Rotating before bounding: the XY model on a star with three arms

Each site has a spin ½ with Pauli matrices X, Y, Z, and a string is a product of these. Enclose the lowest eigenvalue E₀ of
  (a) H = −2X₁X₂ − X₁X₃ − X₁X₄ − 3Y₁Y₂ − 2Y₁Y₃ − 2Y₁Y₄
  (b) H = 2X₁X₂ + 2X₁X₃ + 2X₁X₄ − Y₁Y₂ − 2Y₁Y₃ − Y₁Y₄

Bounds, including intermediate ones, are rounded outwards (lower ones down, upper ones up). Percentages come from the rounded numbers as printed.

(a) A sum Σ aP of mutually anticommuting strings squares to Σ a², so it is at least −√(Σ a²). Splitting the terms into such groups,
  −2X₁X₂ − 2Y₁Y₃ ≥ −√(4 + 4) = −2√2
  −3Y₁Y₂ − X₁X₄ ≥ −√(9 + 1) = −√10
  −X₁X₃ − 2Y₁Y₄ ≥ −√(1 + 4) = −√5
and E₀ ≥ −2√2 − √5 − √10 ≥ −8.2268.

A unitary U = exp(iθG/2) keeps the spectrum but changes this bound, so G and θ can be chosen to improve it. A string P that anticommutes with G becomes U†PU = cP + i·sPG, where c = cos θ and s = sin θ. G = Z₁X₂Y₃ with c = 0.6, s = 0.8 sends
  −2X₁X₂ → −1.2X₁X₂ − 1.6Y₁Y₃, −X₁X₄ → −0.6X₁X₄ − 0.8Y₁X₂Y₃X₄, −2Y₁Y₃ → −1.2Y₁Y₃ + 1.6X₁X₂, −2Y₁Y₄ → −1.2Y₁Y₄ + 1.6X₁X₂Y₃Y₄
and gives H′ = 0.4X₁X₂ − 2.8Y₁Y₃ − X₁X₃ − 0.6X₁X₄ − 0.8Y₁X₂Y₃X₄ − 3Y₁Y₂ − 1.2Y₁Y₄ + 1.6X₁X₂Y₃Y₄.

Grouping again,
  0.4X₁X₂ − 0.8Y₁X₂Y₃X₄ − 1.2Y₁Y₄ ≥ −1.497
  −3Y₁Y₂ − X₁X₃ ≥ −3.163
  −2.8Y₁Y₃ − 0.6X₁X₄ + 1.6X₁X₂Y₃Y₄ ≥ −3.281
so E₀ ≥ −7.941.

For an upper bound, use the original H and start from the uniform mixture with Y₁Y₂ = Y₁Y₃ = Y₁Y₄ = 1. Apply U in turn for
  G = Z₁X₂Y₄, c₁ = 15/17, s₁ = 8/17
  G = Z₁Y₂X₄, c₂ = 40/41, s₂ = 9/41
  G = Z₁Y₂X₃, c₃ = 40/41, s₃ = 9/41
Only products of the fixed strings have nonzero means in the starting state, so ⟨X₁X₂⟩ = s₁ = 8/17, ⟨X₁X₃⟩ = c₂s₃ = 360/1681, ⟨X₁X₄⟩ = s₂c₃ = 360/1681, ⟨Y₁Y₂⟩ = c₂c₃ = 1600/1681, ⟨Y₁Y₃⟩ = c₁c₂ = 600/697, ⟨Y₁Y₄⟩ = c₁c₃ = 600/697. This gives ⟨H⟩ = −2·(8/17) − 360/1681 − 360/1681 − 3·(1600/1681) − 2·(600/697) − 2·(600/697) ≤ −7.6682.

Hence −7.941 ≤ E₀ ≤ −7.6682, a gap of 3.6% of the trial energy's depth below the spectrum's mean (at 0). Numerically (uncertified) E₀ ≈ −7.8054, so the upper bound has 50% of the slack.

(b) Grouping the terms,
  2X₁X₂ − 2Y₁Y₃ ≥ −√(4 + 4) = −2√2
  −Y₁Y₂ + 2X₁X₄ ≥ −√(1 + 4) = −√5
  2X₁X₃ − Y₁Y₄ ≥ −√(4 + 1) = −√5
and E₀ ≥ −2√2 − 2√5 ≥ −7.3006.

G = Z₁X₂Y₃ with c = 0.6, s = 0.8 sends
  2X₁X₂ → 1.2X₁X₂ + 1.6Y₁Y₃, 2X₁X₄ → 1.2X₁X₄ + 1.6Y₁X₂Y₃X₄, −2Y₁Y₃ → −1.2Y₁Y₃ + 1.6X₁X₂, −Y₁Y₄ → −0.6Y₁Y₄ + 0.8X₁X₂Y₃Y₄
and gives H′ = 2.8X₁X₂ + 0.4Y₁Y₃ + 2X₁X₃ + 1.2X₁X₄ + 1.6Y₁X₂Y₃X₄ − Y₁Y₂ − 0.6Y₁Y₄ + 0.8X₁X₂Y₃Y₄.

Grouping again,
  2.8X₁X₂ + 1.6Y₁X₂Y₃X₄ − 0.6Y₁Y₄ ≥ −3.281
  −Y₁Y₂ + 2X₁X₃ ≥ −2.237
  0.4Y₁Y₃ + 1.2X₁X₄ + 0.8X₁X₂Y₃Y₄ ≥ −1.497
so E₀ ≥ −7.015.

For an upper bound, use the original H and start from the uniform mixture with X₁X₂ = X₁X₃ = X₁X₄ = −1. Apply U in turn for
  G = Z₁Y₃X₄, c₁ = 15/17, s₁ = 8/17
  G = Z₁X₃Y₄, c₂ = 24/25, s₂ = 7/25
  G = Z₁Y₂X₃, c₃ = 24/25, s₃ = 7/25
Then ⟨X₁X₂⟩ = −c₁c₂ = −72/85, ⟨X₁X₃⟩ = −c₂c₃ = −576/625, ⟨X₁X₄⟩ = −c₁c₃ = −72/85, ⟨Y₁Y₂⟩ = c₂s₃ = 168/625, ⟨Y₁Y₃⟩ = s₁ = 8/17, ⟨Y₁Y₄⟩ = s₂c₃ = 168/625. This gives ⟨H⟩ = 2·(−72/85) + 2·(−576/625) + 2·(−72/85) − 168/625 − 2·(8/17) − 168/625 ≤ −6.7102.

Hence −7.015 ≤ E₀ ≤ −6.7102, a gap of 4.5% of the trial energy's depth below the spectrum's mean (at 0). Numerically E₀ ≈ −6.8990, so the upper bound has 62% of the slack.